Bounds on the addition energy of a ring of 9 sites with bonds to first and second neighbours in the Hubbard model

The nine sites have one orbital each, and the 18 bonds are 1–2–…–9, 1–3, 1–8, 1–9, 2–4, 2–9, 3–5, 4–6, 5–7, 6–8 and 7–9. The Hamiltonian is H = −t Σ hᵢⱼ + U Σ nᵢ↑nᵢ↓, where hᵢⱼ = Σσ (c†ᵢσ cⱼσ + h.c.) hops along a bond. Here t = 1 and U = 4, so energies are in units of t.

E(N) is the lowest energy of this finite lattice model with N electrons and any spin. We bound Δ = E(6) + E(4) − 2E(5).

Bounds are rounded outwards (lower ones down, upper ones up). Differences and percentages come from the printed numbers.

The one-electron levels are −4, −1.8794 (twice), 0.3473 (twice), 1.5321 (twice) and 2 (twice), so five free electrons leave an open shell, with three in the two orbitals at −1.8794.

energy | N = 4 | N = 5 | N = 6 | second difference
free electrons | −11.7588 | −13.6382 | −15.5176 | 0.0000
least interaction energy | 0 | 0 | 0 | 0
best determinant found (upper bounds) | −10.425 | −11.020 | −11.517 | 0.098
Lanczos vector (upper bounds) | −10.778 | −11.736 | −12.607 | 0.087

The Lanczos vectors have spins 1, 1/2 and 0. To prove Δ > 0, lower bounds on E(4) and E(6) must add up to more than 2×(−11.736) = −23.472. For each N we minimize ⟨H⟩ over moments for which ⟨A†B⟩ is a positive semidefinite matrix and ⟨A†(Σnᵢ − N)⟩ = 0, averaging over the 18 permutations of the sites that preserve H, and verify the dual solution in interval arithmetic. For N = 5 every multiplet has a member with total Sᶻ = ½, so that is fixed too. Rung 0 draws A and B from 1, cᵢσ, nᵢ, nᵢ↑nᵢ↓, cᵢ↑cᵢ↓ and the spins Sᵢ, and each later rung adds a family, all together with adjoints, spin-rotated images and i ↔ j.

rung | added | most moments | seconds | E(4) ≥ | E(5) ≥ | E(6) ≥ | Δ ≥ | Δ ≤
0 | – | 43 | 0.1 | −11.759 | −13.639 | −15.518 | −3.805 | 3.893
1 | nᵢ↓cᵢ↑ on the 9 sites | 59 | 0.1 | −11.521 | −12.484 | −13.036 | −1.085 | 1.583
2 | Sᶻᵢcⱼ↑ + S⁻ᵢcⱼ↓ on the 18 bonds | 197 | 0.6 | −11.063 | −12.066 | −12.732 | −0.323 | 0.747
3 | Sᶻᵢcₖ↑ + S⁻ᵢcₖ↓ on the 18 pairs i, k two bonds apart | 443 | 2.8 | −10.875 | −11.939 | −12.672 | −0.075 | 0.493
4 | c†ⱼ↓cᵢ↑cᵢ↓ on the 18 bonds | 737 | 5.6 | −10.862 | −11.899 | −12.667 | −0.057 | 0.413
5 | c†c and cc on all 36 pairs (the D, Q and G conditions) | 939 | 9.7 | −10.801 | −11.799 | −12.640 | 0.031 | 0.213
6 | nᵢcⱼ↑ on the 18 bonds | 1285 | 21 | −10.794 | −11.778 | −12.631 | 0.047 | 0.171

Rung 5 is the first to prove Δ > 0. By the last, five electrons are favoured over both 4 and 6 for every chemical potential between −11.736 + 10.794 = −0.942 and −12.631 + 11.736 = −0.895. The last brackets on the three energies are 0.016, 0.042 and 0.024 wide, which makes that on Δ 0.124 wide, or 143% of the trial states' |Δ|.

Rung 6 gives these bounds when it is told less about the sector.

rung 6 with | E(4) ≥ | E(5) ≥ | E(6) ≥ | Δ ≥ | Δ ≤
no condition on Sᶻ | −10.794 | −11.807 | −12.631 | 0.047 | 0.229
only ⟨Σnᵢ⟩ = N | −10.797 | −11.812 | −12.632 | 0.043 | 0.239

These are some of the last rung's uncertified moments, with the symmetry-averaged trial states' in brackets.

moment | N = 4 | N = 5 | N = 6
⟨n₁⟩ | 0.444 (0.444) | 0.556 (0.556) | 0.667 (0.667)
Σ⟨nᵢ↑nᵢ↓⟩ | 0.167 (0.174) | 0.307 (0.325) | 0.489 (0.502)

Around other electron numbers, rung 6 gives:

N | E(N) ≥ | E(N) ≤ | Δ ≥ | trial Δ | Δ ≤
2 | −7.702 | −7.701 | – | – | –
3 | −9.259 | −9.258 | 0.020 | 0.037 | 0.039
4 | −10.794 | −10.778 | 0.519 | 0.562 | 0.594
5 | −11.778 | −11.736 | 0.047 | 0.087 | 0.171
6 | −12.631 | −12.607 | 2.163 | 2.356 | 2.404
7 | −11.273 | −11.122 | −0.130 | 0.147 | 0.449
8 | −9.743 | −9.490 | −0.040 | 0.410 | 0.916
9 | −7.747 | −7.448 | – | – | –